A rational local energy for a cosh-type well in four-dimensional hyperbolic space

(a) A particle in four-dimensional hyperbolic space of curvature −1 has H = −∇² + V with V = (1/4) cosh²r (ħ²/2m = 1), where r is the distance from a fixed point. E₀ is its lowest energy. Bound E₀ by Barta's inequality, with a polynomial factor in the positive function, and by a trial state.
(b) As in (a), with V = (1/2) cosh²r.
(c) As in (a), with V = 4 cosh²r.

Bounds are rounded outwards (lower ones down, upper ones up). Gaps and percentages come from the rounded numbers as printed.

(a) The ground state has no node, so work among radial states. Here ∇²ψ = ψ″ + 3ψ′ coth r, with weight sinh³r. Put y = sech²r ∈ (0, 1], so that y′ = −2y tanh r, tanh²r = 1 − y and V = 1/(4y).

If ψ > 0 and U = Hψ/ψ, the energy of any gψ is ∫ψ²(g′² + Ug²) with the same weight, so E₀ ≥ inf U.

Take ψ = φ = sech²r. Then
  ψ′/φ = −2 tanh r
  ∇²ψ/φ = −2 − 6y
  U = 1/(4y) + 2 + 6y
  y(U − 22/5) = 1/4 − 12y/5 + 6y² = 6(y − 1/5)² + 1/100 ≥ 0
so E₀ ≥ 22/5 = 4.4.

Take ψ = (1 − y + y²/2)φ with φ = (sech r)^(5/2). It is positive, as 1 − y + y²/2 = (1/2)(y − 1)² + 1/2. Then
  ψ′/φ = (−5/2 + 9y/2 − 13y²/4) tanh r
  ∇²ψ/φ = −5/4 − 31y/2 + 289y²/8 − 195y³/8
  U = (1/(4y) + 1 + 125y/8 − 289y²/8 + 195y³/8)/(1 − y + y²/2)
  y(2 − 2y + y²)(U − 79/16) = 1/2 − 63y/8 + 329y²/8 − 1235y³/16 + 195y⁴/4 = (195/4)(y² − 19y/24 + 1/10)² + (125/256)(y − 4/25)² + y²/3 ≥ 0
so E₀ ≥ 79/16 > 4.93.

Upper bound. The mean energy of any trial state is at least E₀. The state ψ = (sech r)^a has ⟨yⁿ⁺¹⟩/⟨yⁿ⟩ = (2a + 2n − 3)/(2a + 2n + 1), and kinetic energy 4a²/(2a + 1). So ⟨H⟩ = 4a²/(2a + 1) + (2a − 1)/(4(2a − 5)), which has a minimum near a = 3.01, and a = 3 gives E₀ ≤ 36/7 + 5/4 = 179/28 < 6.40.

A more flexible state does better. Take ψ = (1 − 3y/4)φ with φ = (sech r)^(7/2), so that ψ′/φ = (33y/8 − 7/2) tanh r. Averaging over the normalized φ², ⟨yⁿ⁺¹⟩/⟨yⁿ⟩ = (n + 2)/(n + 4), so ⟨1/y⟩ = 3, ⟨y⟩ = 1/2, ⟨y²⟩ = 3/10 and ⟨y³⟩ = 1/5. Then
  norm = ⟨1 − 3y/2 + 9y²/16⟩ = 1 − 3/4 + 27/160 = 67/160
  kinetic = ⟨49/4 − 329y/8 + 2937y²/64 − 1089y³/64⟩ = 49/4 − 329/16 + 8811/640 − 1089/320 = 1313/640
  potential = ⟨1/(4y) − 3/8 + 9y/64⟩ = 3/4 − 3/8 + 9/128 = 57/128
and E₀ ≤ (1313/640 + 57/128)/(67/160) = 799/134 < 5.97.

So 4.93 ≤ E₀ ≤ 5.97, a gap of 19% of the zero-point energy (5.36). Numerically (uncertified) E₀ ≈ 5.613. On the same scale the lower bounds 4.40 and 4.93 miss it by 23% and 13%, and the upper bounds 6.40 and 5.97 by 15% and 6.7%.

(b) Put y = sech²r ∈ (0, 1], so that y′ = −2y tanh r, tanh²r = 1 − y and V = 1/(2y).

Take ψ = φ = sech²r. Then
  ψ′/φ = −2 tanh r
  ∇²ψ/φ = −2 − 6y
  U = 1/(2y) + 2 + 6y
  y(U − 27/5) = 1/2 − 17y/5 + 6y² = 6(y − 17/60)² + 11/600 ≥ 0
so E₀ ≥ 27/5 = 5.4.

Take ψ = (1 − 7y/6 + 2y²/3)φ with φ = sech³r. It is positive, as 1 − 7y/6 + 2y²/3 = (2/3)(y − 7/8)² + 47/96. Then
  ψ′/φ = (−3 + 35y/6 − 14y²/3) tanh r
  ∇²ψ/φ = −71y/3 + 161y²/3 − 112y³/3
  U = (1/(2y) − 7/12 + 24y − 161y²/3 + 112y³/3)/(1 − 7y/6 + 2y²/3)
  y(6 − 7y + 4y²)(U − 61/10) = 3 − 401y/10 + 1867y²/10 − 1732y³/5 + 224y⁴ = (y − 1/5)²[224(y − 321/560)² + 1637/1400] + 23/2500 + 2y/25 + y²/4 ≥ 0
so E₀ ≥ 61/10 = 6.1.

Upper bound, from the last function. Averaging over the normalized φ², ⟨yⁿ⁺¹⟩/⟨yⁿ⟩ = (2n + 3)/(2n + 7), so ⟨1/y⟩ = 5, ⟨y⟩ = 3/7, ⟨y²⟩ = 5/21, ⟨y³⟩ = 5/33, ⟨y⁴⟩ = 15/143 and ⟨y⁵⟩ = 1/13. Then
  norm = ⟨1 − 7y/3 + 97y²/36 − 14y³/9 + 4y⁴/9⟩ = 1 − 1 + 485/756 − 70/297 + 20/429 = 5435/12012
  kinetic = ⟨9 − 44y + 3493y²/36 − 4193y³/36 + 686y⁴/9 − 196y⁵/9⟩ = 9 − 132/7 + 2495/108 − 20965/1188 + 3430/429 − 196/117 = 17275/9009
  potential = ⟨1/(2y) − 7/6 + 97y/72 − 7y²/9 + 2y³/9⟩ = 5/2 − 7/6 + 97/168 − 5/27 + 10/297 = 3251/1848
and E₀ ≤ (17275/9009 + 3251/1848)/(5435/12012) < 8.13.

So 6.10 ≤ E₀ ≤ 8.13, a gap of 32% of the zero-point energy (6.28). Numerically (uncertified) E₀ ≈ 6.781. On the same scale the lower bounds 5.40 and 6.10 miss it by 22% and 11%, and the upper by 21%.

(c) Put y = sech²r ∈ (0, 1], so that y′ = −2y tanh r, tanh²r = 1 − y and V = 4/y.

Take ψ = φ = sech⁴r. Then
  ψ′/φ = −4 tanh r
  ∇²ψ/φ = 4 − 20y
  U = 4/y − 4 + 20y
  y(U − 124/9) = 4 − 160y/9 + 20y² = 20(y − 4/9)² + 4/81 ≥ 0
so E₀ ≥ 124/9 > 13.77.

Take ψ = (1 − y/3)φ with φ = sech⁴r. Then
  ψ′/φ = (2y − 4) tanh r
  ∇²ψ/φ = 4 − 26y + 14y²
  U = (4/y − 16/3 + 26y − 14y²)/(1 − y/3)
  y(3 − y)(U − 29/2) = 12 − 119y/2 + 185y²/2 − 42y³ = (y − 1/2)²(46 − 42y) + (9/2)(y − 1/3)² ≥ 0
so E₀ ≥ 29/2 = 14.5.

Take ψ = (1 − 9y/8 + 7y²/16)φ with φ = sech⁵r. It is positive, as 1 − 9y/8 + 7y²/16 = (7/16)(y − 9/7)² + 31/112. Then
  ψ′/φ = (−5 + 63y/8 − 63y²/16) tanh r
  ∇²ψ/φ = 10 − 123y/2 + 693y²/8 − 315y³/8
  U = (4/y − 29/2 + 253y/4 − 693y²/8 + 315y³/8)/(1 − 9y/8 + 7y²/16)
  y(16 − 18y + 7y²)(U − 76/5) = 64 − 2376y/5 + 6428y²/5 − 7462y³/5 + 630y⁴ = (y − 2/5)²[630(y − 353/450)² + 6577/2250] + (784/225)(y − 23/35)² ≥ 0
so E₀ ≥ 76/5 = 15.2.

Upper bound. The mean energy of any trial state is at least E₀. The state ψ = (sech r)^a has ⟨yⁿ⁺¹⟩/⟨yⁿ⟩ = (2a + 2n − 3)/(2a + 2n + 1), and kinetic energy 4a²/(2a + 1). So ⟨H⟩ = 4a²/(2a + 1) + 4(2a − 1)/(2a − 5), which has a minimum near a = 4.51, and a = 5 gives E₀ ≤ 100/11 + 36/5 = 896/55 < 16.30.

A more flexible state does better. Take ψ = (1 − 2y/3)φ with φ = (sech r)^(11/2), so that ψ′/φ = (5y − 11/2) tanh r. Averaging over the normalized φ², ⟨yⁿ⁺¹⟩/⟨yⁿ⟩ = (n + 4)/(n + 6), so ⟨1/y⟩ = 5/3, ⟨y⟩ = 2/3, ⟨y²⟩ = 10/21 and ⟨y³⟩ = 5/14. Then
  norm = ⟨1 − 4y/3 + 4y²/9⟩ = 1 − 8/9 + 40/189 = 61/189
  kinetic = ⟨121/4 − 341y/4 + 80y² − 25y³⟩ = 121/4 − 341/6 + 800/21 − 125/14 = 31/12
  potential = ⟨4/y − 16/3 + 16y/9⟩ = 20/3 − 16/3 + 32/27 = 68/27
and E₀ ≤ (31/12 + 68/27)/(61/189) = 3857/244 < 15.81.

So 15.20 ≤ E₀ ≤ 15.81, a gap of 5.2% of the zero-point energy (11.7). Numerically (uncertified) E₀ ≈ 15.694. On the same scale the lower bounds 13.77, 14.50 and 15.20 miss it by 16%, 10% and 4.2%, and the upper bounds 16.30 and 15.81 by 5.2% and 0.99%.